The hyperfine ground state of a trapped electron with 50 nuclei

A spin 1/2, S₁, has H = Σ A S₁·I (model values, MHz) with 6 × ¹⁹F (I = 1/2, A = 30), 6 × ¹⁹F (I = 1/2, A = 20), 6 × ³⁵Cl (I = 3/2, A = 5), 8 × ²³Na (I = 3/2, A = 4) and 24 × ³⁵Cl (I = 3/2, A = 2). Bound the lowest energy E₀.

Bounds are rounded outwards (lower ones down, upper ones up), term by term in the sums for δ. Errors come from the printed bounds.

E₀ is at least the sum of the minima of H's parts, and for spins a ≤ b a dot product lies between −a(b+1) and ab. Nucleus by nucleus, E₀ ≥ −6×30×(1/2)×(1/2 + 1) − 6×20×(1/2)×(1/2 + 1) − 6×5×(1/2)×(3/2 + 1) − 8×4×(1/2)×(3/2 + 1) − 24×2×(1/2)×(3/2 + 1) = −362.5.

Call the groups' total spins S₂ to S₆. A star of bonds has no sign problem, so by Perron–Frobenius the ground state has each at its largest size, K = 6×1/2 = 3 for S₂, 6×1/2 = 3 for S₃, 6×3/2 = 9 for S₄, 8×3/2 = 12 for S₅ and 24×3/2 = 36 for S₆. Lieb–Mattis gives its total spin, S = |3 + 3 + 9 + 12 + 36 − 1/2| = 125/2. The collinear state gives E₀ ≤ −(1/2)×(30×3 + 20×3 + 5×9 + 4×12 + 2×36) = −157.5, and group by group E₀ ≥ −30×(1/2)×(3 + 1) − 20×(1/2)×(3 + 1) − 5×(1/2)×(9 + 1) − 4×(1/2)×(12 + 1) − 2×(1/2)×(36 + 1) = −188.

Slice the couplings into nested layers, each with one coupling to a sum of spins S(…):
  10 S₁·S₂ ≥ −10×(1/2)×(3 + 1) = −20
  15 S₁·S(2,3) ≥ −15×(1/2)×(6 + 1) = −52.5
  S₁·S(2,3,4) ≥ −1×(1/2)×(15 + 1) = −8
  2 S₁·S(2,3,4,5) ≥ −2×(1/2)×(27 + 1) = −28
  2 S₁·S(2…6) ≥ −2×(1/2)×(63 + 1) = −64
So E₀ ≥ −172.5.

For spin 1/2 and A > 0 the ground state has every group up and the central spin down, mixed with single flip-flops. Its energy is −ΣAK/2 − δ, where the secular equation reads δ = Σ A²K/(2ΣAK + 2δ − A). Here 2ΣAK = 630 and A²K = 30²×3 = 2700, 20²×3 = 1200, 5²×9 = 225, 4²×12 = 192, 2²×36 = 144. The right side falls with δ, so upper and lower bounds alternate, starting from half the largest A:
  δ ≤ 15 gives δ ≥ 2700/630 + 1200/640 + 225/655 + 192/656 + 144/658 ≥ 4.285 + 1.875 + 0.343 + 0.292 + 0.218 = 7.013
  δ ≥ 7.013 gives δ ≤ 2700/614.026 + 1200/624.026 + 225/639.026 + 192/640.026 + 144/642.026 ≤ 4.398 + 1.923 + 0.353 + 0.3 + 0.225 = 7.199
  δ ≤ 7.199 gives δ ≥ 2700/614.398 + 1200/624.398 + 225/639.398 + 192/640.398 + 144/642.398 ≥ 4.3945 + 1.9218 + 0.3518 + 0.2998 + 0.2241 = 7.192
  δ ≥ 7.192 gives δ ≤ 2700/614.384 + 1200/624.384 + 225/639.384 + 192/640.384 + 144/642.384 ≤ 4.3947 + 1.9219 + 0.352 + 0.2999 + 0.2242 = 7.1927
So E₀ ≥ −(630/4 + 7.1927) = −164.6927, and E₀ ≤ −164.692.

From above, couple spins of sizes a and b to c (a ⊗ b → c), step by step. In a coupled state Sᵢ acts as gᵢS(X) (projection theorem), with g = 1 at first. Joining X to Y adds the energy G times the product S(X)·S(Y), where G = Σ A gᵢgⱼ over the bonds between them:
  Align S(2,3,4,5) to 27: g = 1/9 for spin 3, 1/3 for spin 9 and 4/9 for spin 12.
  S₁ with S(2,3,4,5), 1/2 ⊗ 27 → 53/2: product (728.75 − 0.75 − 756)/2 = −14, G = 30×(1/9) + 20×(1/9) + 5×(1/3) + 4×(4/9) = 9, energy −126; g scales by (0.75 − 14)/728.75 = −1/55 and 56/55.
  S(1…5) with S₆, 53/2 ⊗ 36 → 125/2: product (3968.75 − 728.75 − 1332)/2 = 954, G = 2×(−1/55) = −2/55, energy −1908/55.
So E₀ ≤ −126 − 1908/55 = −8838/55, with S = 125/2.

Diagonalizing 6 states certifies −164.6925 ≤ E₀ ≤ −164.6924 MHz. Measured from the upper end, and relative to the 7.1924 that it gains below the collinear state, the errors are 2750% for nuclei, 324% for groups, 109% for layers, <0.01% for δ's lower bound on E₀ and 56% for the coupled state. At total Sᶻ = 125/2, ⟨Sᶻ⟩ ≈ −0.477 for S₁, 2.986 for S₂, 2.994 for S₃, 8.999 for S₄, 11.999 for S₅ and 35.999 for S₆.